An electron and a repulsive charge in a hard sphere with a field gradient and a magnetic field

In atomic units and without spin, H = ½(p + A)² + 1/r − 10(2z² − x² − y²), with A = 5(−y, x, 0), in the continuum ball r < 1, with ψ = 0 at its wall. Enclose E, the lowest level with L_z = −1 and even parity in z. Levels are counted within that sector.

Bounds are rounded outwards (lower ones and floors down, upper ones up). Gaps come from the printed numbers.

Split off U = −10(2z² − x² − y²) + 12.5(x² + y²), which is at least −20 in the ball. The rest, including 5L_z, separates, and local energies bound its first levels:
level | orbital | at least | with U = −20
1 | 2p | 6.92 | −13.08
2 | 4f | 20.92 | 0.92
3 | 3p | 27.17 | 7.17
4 | 6h | 40.15 | 20.15
5 | 5f | 51.11 | 31.11

Try f = r(1 − r)Y(1, −1), where Y(ℓ, m) are normalized spherical harmonics with Condon–Shortley signs.
  (2z² − x² − y²)Y(1, −1) = r²[−(2/5)Y(1, −1) + (6√14/35)Y(3, −1)], and ⟨r²⟩ = 5/12.
  (x² + y²)Y(1, −1) = r²[(4/5)Y(1, −1) − (2√14/35)Y(3, −1)], and ⟨r²⟩ = 5/12.
With ⟨½p²⟩ = 21/2 and ⟨1/r⟩ = 7/4, E ≤ 10.5 + 1.75 − 5 + 5/3 + 25/6 ≤ 13.09, and the variance is 68.08. Temple's bound E ≥ ⟨H⟩ − variance/(ρ − ⟨H⟩) needs a floor ρ under level 2 but above ⟨H⟩, and 0.92 is too low.

To raise it, replace U by sU − 20(1 − s), so that every level rises with s. A floor ρ for one level then stays valid at larger s. There, each negative root of (H − ρ)v = μ(H − ρ)²v in a basis gives a floor ρ + 1/μ for one of the levels below (Lehmann). With 56 polynomials, and each s chosen beforehand from their Ritz values:
s | floor used | new floors, from level 1 | seconds, given the matrices
0.5 | 31.11 for level 5 | −0.74, 11.27, 19.74, 30.48 | 0.003
0.9 | 30.48 for level 4 | 8.56, 19.26, 29.88 | 0.003
1 | 29.88 for level 3 | 10.79, 21.24 | 0.003
With ρ = 21.24 as the floor for level 2, the single function f gives about 13.083 − 68.08/8.157, so E ≥ 4.7. Four orthogonal functions, each normalized, do better:
function | row of H | row of H² | coefficient
r(1 − r)Y(1, −1) | 13.0833, 4.8412, −4.1851, 0 | 239.258, 362.453, −182.535, −81.663 | 30
r(1 − r)(r − 5/8)Y(1, −1) | 4.8412, 35.4864, −3.2418, −3.1146 | 362.453, 1893.918, −273.485, −422.473 | −6
r³(1 − r)Y(3, −1) | −4.1851, −3.2418, 25.4135, 11.6465 | −182.535, −273.485, 1095.302, 2072.253 | 5
r³(1 − r)(r − 3/4)Y(3, −1) | 0, −3.1146, 11.6465, 65.1250 | −81.663, −422.473, 2072.253, 8393.055 | −1
That mixture has ⟨H⟩ ≈ 10795.2487/962 ≈ 11.2217, ⟨H²⟩ ≈ 129561.947/962 ≈ 134.680 and variance 8.75, so 10.34 ≤ E ≤ 11.23.

Lehmann's lower bound is Temple's for the best mixture. Here it and Ritz's upper bound use polynomials in r, x, y and z that vanish at the wall, and Δ ≈ 10.4 is the distance to level 2.
degree | functions | Lehmann from 21.24 | Ritz | gap/Δ | seconds, given the matrices
2 | 1 | 4.7 | 13.1 | 0.81 | 0.003
3 | 2 | 10.1 | 12.1 | 0.19 | 0.004
4 | 4 | 10.33 | 11.17 | 0.081 | 0.003
5 | 6 | 10.78 | 10.90 | 0.012 | 0.004
6 | 9 | 10.788 | 10.825 | 0.0036 | 0.004
8 | 16 | 10.79665 | 10.79757 | 8.8e-5 | 0.004
10 | 25 | 10.796742 | 10.796788 | 4.4e-6 | 0.005
12 | 36 | 10.7967770 | 10.7967782 | 1.2e-7 | 0.006
The first floor, 0.92, is below E itself.

The best function has ⟨2z² − x² − y²⟩ ≈ 0.0676 (f has −0.167) and ⟨x² + y²⟩ ≈ 0.227 (f has 0.333), and its largest weights are 0.8899 on Y(1, −1), 0.1066 on Y(3, −1), 0.0034 on Y(5, −1), 4.5e-5 on Y(7, −1) and 2.9e-7 on Y(9, −1) (uncertified).

Scaling the applied fields:
factor | steps in s | level 2's floor before | after | lower | upper
0.1 | 1 | 23.42 | 25.25 | 11.6128 | 11.6129
0.3 | 1 | 18.42 | 24.05 | 11.1645 | 11.1646
0.7 | 2 | 8.42 | 22.19 | 10.8154 | 10.8155
1 | 3 | 0.92 | 21.24 | 10.7967 | 10.7968
1.3 | 3 | −6.58 | 20.65 | 10.7433 | 10.7434